A two-electron InN quantum dot in a magnetic field

Two electrons move in a continuous plane with ħω₀ = 2 meV of parabolic confinement and a perpendicular field of 0.3 T. InN is modelled by one band with m* = 0.07, dielectric constant 15 and |g*| = 1.7, taking 1 hartree = 27211.4 meV and μ_B = 0.057884 meV/T as exact. Is the ground state a singlet or a triplet?

Bounds on ε, on energies and on the fields at which levels change order are rounded outwards (lower ones down, upper ones up). Percentages come from the printed bounds.

In meV, ½ħω_c = 0.057884 × 0.3/0.07 = 0.248074, ħω = √(2² + 0.248074²) = 2.01533, and the effective hartree is 27211.4 × 0.07/15² = 8.46577. So the relative motion is p² + r²/4 + λ/r with λ = √(8.46577/2.01533) = 2.04956. If λ/r raises its lowest level of angular momentum m by ε, the energy is 2.01533(2 + m + ε) − 0.248074m, less 1.7 × 0.057884 × 0.3 = 0.029521 for the triplets of odd m. Only m ≥ 0 can win.

In the free state, Bazley gives ε ≥ min(λ/⟨r⟩, 2), and first order ε ≤ λ⟨r⟩/(2m + 1). The tangent 1/r ≥ 3/2a − r²/2a³ leaves an oscillator.
m | ⟨r⟩ | Bazley | a | tangent | first order
0 | √(π/2) | 1.635 | 1.8 | 1.7080 + 1(√0.2971 − 1), so 1.253 | 2.569
1 | (3/2)√(π/2) | 1.090 | 2.2 | 1.3974 + 2(√0.6150 − 1), so 0.965 | 1.285
2 | (15/8)√(π/2) | 0.872 | 2.6 | 1.1824 + 3(√0.7668 − 1), so 0.809 | 0.964

Now let f be that state times n powers of r. Rayleigh–Ritz gives upper bounds, and the inner projection λ/r ≥ λ|g⟩⟨g|r|g⟩⁻¹⟨g|, on the functions g = (free Hamiltonian − energy)f, gives lower ones.
m | at λ = 0 | simple bounds | n = 8
0 | 4.031 | [7.325, 9.209] | [7.56232, 7.56233]
1 | 5.768 | [7.965, 8.359] | [8.12157, 8.12158]
2 | 7.565 | [9.322, 9.508] | [9.41960, 9.41961]
The tangent at a = 3 puts m = 3 above 10.731 even with the Zeeman term, and rises by about 1.6 for each further m. So the ground state is the m = 0 singlet, with the m = 1 triplet 0.55924 to 0.55926 meV higher. Of the listed m, the simple bounds would leave m = 0 and 1 open.

The first five m have these energies at other fields, where a higher m may lie lower.
B (T) | ħω | λ | m = 0 | m = 1 | m = 2 | m = 3 | m = 4
0 | √(4 + 0²) = 2.000 | 2.057 | [7.514, 7.515] | [8.343, 8.344] | [9.847, 9.848] | [11.567, 11.568] | [13.383, 13.384]
0.075 | √(4 + 0.06202²) = 2.001 | 2.057 | [7.517, 7.518] | [8.277, 8.278] | [9.727, 9.728] | [11.378, 11.379] | [13.141, 13.142]
0.15 | √(4 + 0.1240²) = 2.004 | 2.055 | [7.526, 7.527] | [8.218, 8.219] | [9.616, 9.617] | [11.201, 11.202] | [12.911, 12.912]
0.45 | √(4 + 0.3721²) = 2.034 | 2.040 | [7.621, 7.622] | [8.051, 8.052] | [9.256, 9.257] | [10.591, 10.592] | [12.112, 12.113]
0.6 | √(4 + 0.4961²) = 2.061 | 2.027 | [7.702, 7.703] | [8.008, 8.009] | [9.126, 9.127] | [10.346, 10.347] | [11.783, 11.784]
0.9 | √(4 + 0.7442²) = 2.134 | 1.992 | [7.928, 7.929] | [7.996, 7.997] | [8.958, 8.959] | [9.968, 9.969] | [11.256, 11.257]

These selected pairs of levels provably change order:
m | n | between (T) | width/upper end | time
0 and 1 | 2 | 0.952 and 1.020 | 6.7% | 0.31 s
0 and 1 | 3 | 0.98945 and 0.98980 | 0.035% | 0.26 s
0 and 1 | 4 | 0.98953 and 0.98955 | 0.0020% | 0.25 s
1 and 3 | 8 | 3.92199 and 3.92200 | 0.00025% | 0.27 s